A one-dimensional mixture of two Bose gases and three Fermi gases with contact repulsion

Spinless particles fill an infinite line, with ħ = 1, total density 1 and pair potentials λc δ(x − x′). We bound the ground-state energy per particle, E, at λ = 0.05, 0.1, 1 and 2.

Species | Density | Mass | c with A | c with B | c with C | c with D | c with E
A (boson) | 0.2 | 1 | 3 | 1 | 3 | 3 | 3
B (boson) | 0.1 | 1 | 1 | 2 | 1 | 1 | 2
C (fermion) | 0.1 | 1.25 | 3 | 1 | – | 3 | 0
D (fermion) | 0.1 | 4 | 3 | 1 | 3 | – | 2
E (fermion) | 0.5 | 2 | 3 | 2 | 0 | 2 | –

Bounds on E and e(γ) are rounded outwards (lower ones down, upper ones up). Gaps come from the printed numbers.

A Lieb–Liniger gas of density n, inverse mass μ and coupling g has the energy density μn³e(γ)/2, with γ = g/(μn). Here e rises from γ at weak coupling to π²/3, and is enclosed from its integral equation, at the unrounded γ. The lowest state of any symmetry is bosonic, so this is a lower bound for any set of species that share μ and g. Split H into such pieces, where the μ's of those that hold a species add to at most its 1/mass, and the g's of those that hold a pair to at most its λc. The pieces' energies add to a lower bound. Like fermions never meet, so their coupling counts as ∞.

λ | Piece | n | μ | g | γ | e(γ) ≥ | Energy
0.05 | ABDE | 0.9 | 0.018 | 0.05 | 3.09 | 1.374 | 0.00901
0.05 | ACD | 0.4 | 0.13 | 0.05 | 0.962 | 0.6201 | 0.00258
0.05 | ADE | 0.8 | 0.015 | 0.05 | 4.17 | 1.618 | 0.00621
0.05 | BE | 0.6 | 0.006 | 0.05 | 13.9 | 2.526 | 0.00164
0.05 | CD | 0.2 | 0.0861 | 0.1 | 5.81 | 1.891 | 0.00065
0.05 | C | 0.1 | 0.5839 | ∞ | ∞ | 3.289 | 0.00096
0.05 | D | 0.1 | 0.0009 | ∞ | ∞ | 3.289 | 1×10⁻⁶
0.05 | E | 0.5 | 0.461 | ∞ | ∞ | 3.289 | 0.09476
So E ≥ 0.1158. Unused coupling: AC 0.1, AE 0.05, BC 0.05.
0.1 | ABDE | 0.9 | 0.036 | 0.1 | 3.09 | 1.374 | 0.0180
0.1 | ACD | 0.4 | 0.14 | 0.1 | 1.79 | 0.9733 | 0.0044
0.1 | ADE | 0.8 | 0.029 | 0.1 | 4.31 | 1.646 | 0.0122
0.1 | BE | 0.6 | 0.012 | 0.1 | 13.9 | 2.526 | 0.0033
0.1 | CD | 0.2 | 0.043 | 0.2 | 23.3 | 2.793 | 0.0005
0.1 | C | 0.1 | 0.617 | ∞ | ∞ | 3.289 | 0.0010
0.1 | D | 0.1 | 0.002 | ∞ | ∞ | 3.289 | 3×10⁻⁶
0.1 | E | 0.5 | 0.423 | ∞ | ∞ | 3.289 | 0.0870
So E ≥ 0.126. Unused coupling: AC 0.2, AE 0.1, BC 0.1.
1 | ABDE | 0.9 | 0.17 | 1 | 6.54 | 1.987 | 0.1231
1 | ADE | 0.8 | 0.0775 | 0.65 | 10.5 | 2.343 | 0.0465
1 | AE | 0.7 | 0.225 | 1.35 | 8.57 | 2.198 | 0.0848
1 | BC | 0.2 | 0.8 | 0.69 | 4.31 | 1.646 | 0.0053
1 | BE | 0.6 | 0.025 | 0.31 | 20.7 | 2.739 | 0.0074
1 | D | 0.1 | 0.0025 | ∞ | ∞ | 3.289 | 4×10⁻⁶
1 | E | 0.5 | 0.0025 | ∞ | ∞ | 3.289 | 0.0005
So E ≥ 0.267. Unused coupling: AC 3, AD 1.35, BC 0.31, BE 0.69, CD 3, DE 0.35.
2 | ABDE | 0.9 | 0.226 | 2 | 9.83 | 2.298 | 0.1893
2 | ADE | 0.8 | 0.0235 | 0.37 | 19.7 | 2.716 | 0.0163
2 | AC | 0.3 | 0.5 | 0.69 | 4.60 | 1.699 | 0.0115
2 | AE | 0.7 | 0.25 | 2.94 | 16.8 | 2.635 | 0.1130
2 | BC | 0.2 | 0.3 | 1.5 | 25.0 | 2.823 | 0.0034
2 | B | 0.1 | 0.474 | 0.5 | 10.5 | 2.348 | 0.0006
2 | D | 0.1 | 0.0005 | ∞ | ∞ | 3.289 | 8×10⁻⁷
2 | E | 0.5 | 0.0005 | ∞ | ∞ | 3.289 | 0.0001
So E ≥ 0.334. Unused coupling: AC 5.31, AD 3.63, AE 0.69, BC 0.5, BE 2, CD 6, DE 1.63.

From above, a group of species shares one Lieb–Liniger wavefunction, with μ averaged over its particles and g over its pairs. Groups that overlap are independent, and add the mean field λc n n′ for each two of their species. Separate domains divide the line; n is then the density inside one, and its energy is weighted by its share.

λ | Group | Domain (share) | n | μ | g | γ | e(γ) ≤ | Energy
0.05 | A | 1 (1) | 0.2 | 1 | 0.15 | 0.750 | 0.5103 | 0.00204
0.05 | B | 1 (1) | 0.1 | 1 | 0.1 | 1.00 | 0.6393 | 0.00032
0.05 | C | 1 (1) | 0.1 | 0.8 | ∞ | ∞ | 3.290 | 0.00132
0.05 | D | 1 (1) | 0.1 | 0.25 | ∞ | ∞ | 3.290 | 0.00041
0.05 | E | 1 (1) | 0.5 | 0.5 | ∞ | ∞ | 3.290 | 0.10281
Mean field adds 0.03450, so E ≤ 0.1414.
0.1 | A | 1 (1) | 0.2 | 1 | 0.3 | 1.50 | 0.8624 | 0.0034
0.1 | B | 1 (1) | 0.1 | 1 | 0.2 | 2.00 | 1.051 | 0.0005
0.1 | C | 1 (1) | 0.1 | 0.8 | ∞ | ∞ | 3.290 | 0.0013
0.1 | D | 1 (1) | 0.1 | 0.25 | ∞ | ∞ | 3.290 | 0.0004
0.1 | E | 1 (1) | 0.5 | 0.5 | ∞ | ∞ | 3.290 | 0.1028
Mean field adds 0.0690, so E ≤ 0.178.
1 | A | 1 (0.27) | 20/27 | 1 | 3 | 4.05 | 1.595 | 0.0875
1 | B | 1 (0.27) | 10/27 | 1 | 2 | 5.40 | 1.833 | 0.0126
1 | C | 2 (0.63) | 10/63 | 0.8 | ∞ | ∞ | 3.290 | 0.0033
1 | E | 2 (0.63) | 50/63 | 0.5 | ∞ | ∞ | 3.290 | 0.2590
1 | D | 3 (0.1) | 1 | 0.25 | ∞ | ∞ | 3.290 | 0.0411
Mean field adds 0.0741, so E ≤ 0.478.
2 | AB | 1 (0.32) | 15/16 | 1 | 4 | 4.27 | 1.638 | 0.2159
2 | C | 2 (0.59) | 10/59 | 0.8 | ∞ | ∞ | 3.290 | 0.0038
2 | E | 2 (0.59) | 50/59 | 0.5 | ∞ | ∞ | 3.290 | 0.2954
2 | D | 3 (0.09) | 10/9 | 0.25 | ∞ | ∞ | 3.290 | 0.0508
So E ≤ 0.566.

Method | λ = 0.05 | λ = 0.1 | λ = 1 | λ = 2
E ≥, pieces of one species (0.04 s per λ) | 0.1068 | 0.108 | 0.116 | 0.117
E ≥, pieces of up to two species (0.2 s) | 0.1111 | 0.117 | 0.202 | 0.241
E ≥, pieces of up to three species (0.3 s) | 0.1151 | 0.125 | 0.267 | 0.332
E ≥, pieces of up to four species (0.3 s) | 0.1158 | 0.126 | 0.267 | 0.334
E ≥, pieces of up to five species (0.3 s) | 0.1158 | 0.126 | 0.267 | 0.334
E ≤, all independent | 0.1414 | 0.178 | 0.807 | 1.498
E ≤, one group | 1.0775 | 1.078 | 1.078 | 1.078
E ≤, all apart | 0.3968 | 0.446 | 0.735 | 0.836
E ≤, best grouping | 0.1414 | 0.178 | 0.478 | 0.566
best gap/upper bound | 18% | 29% | 44% | 41%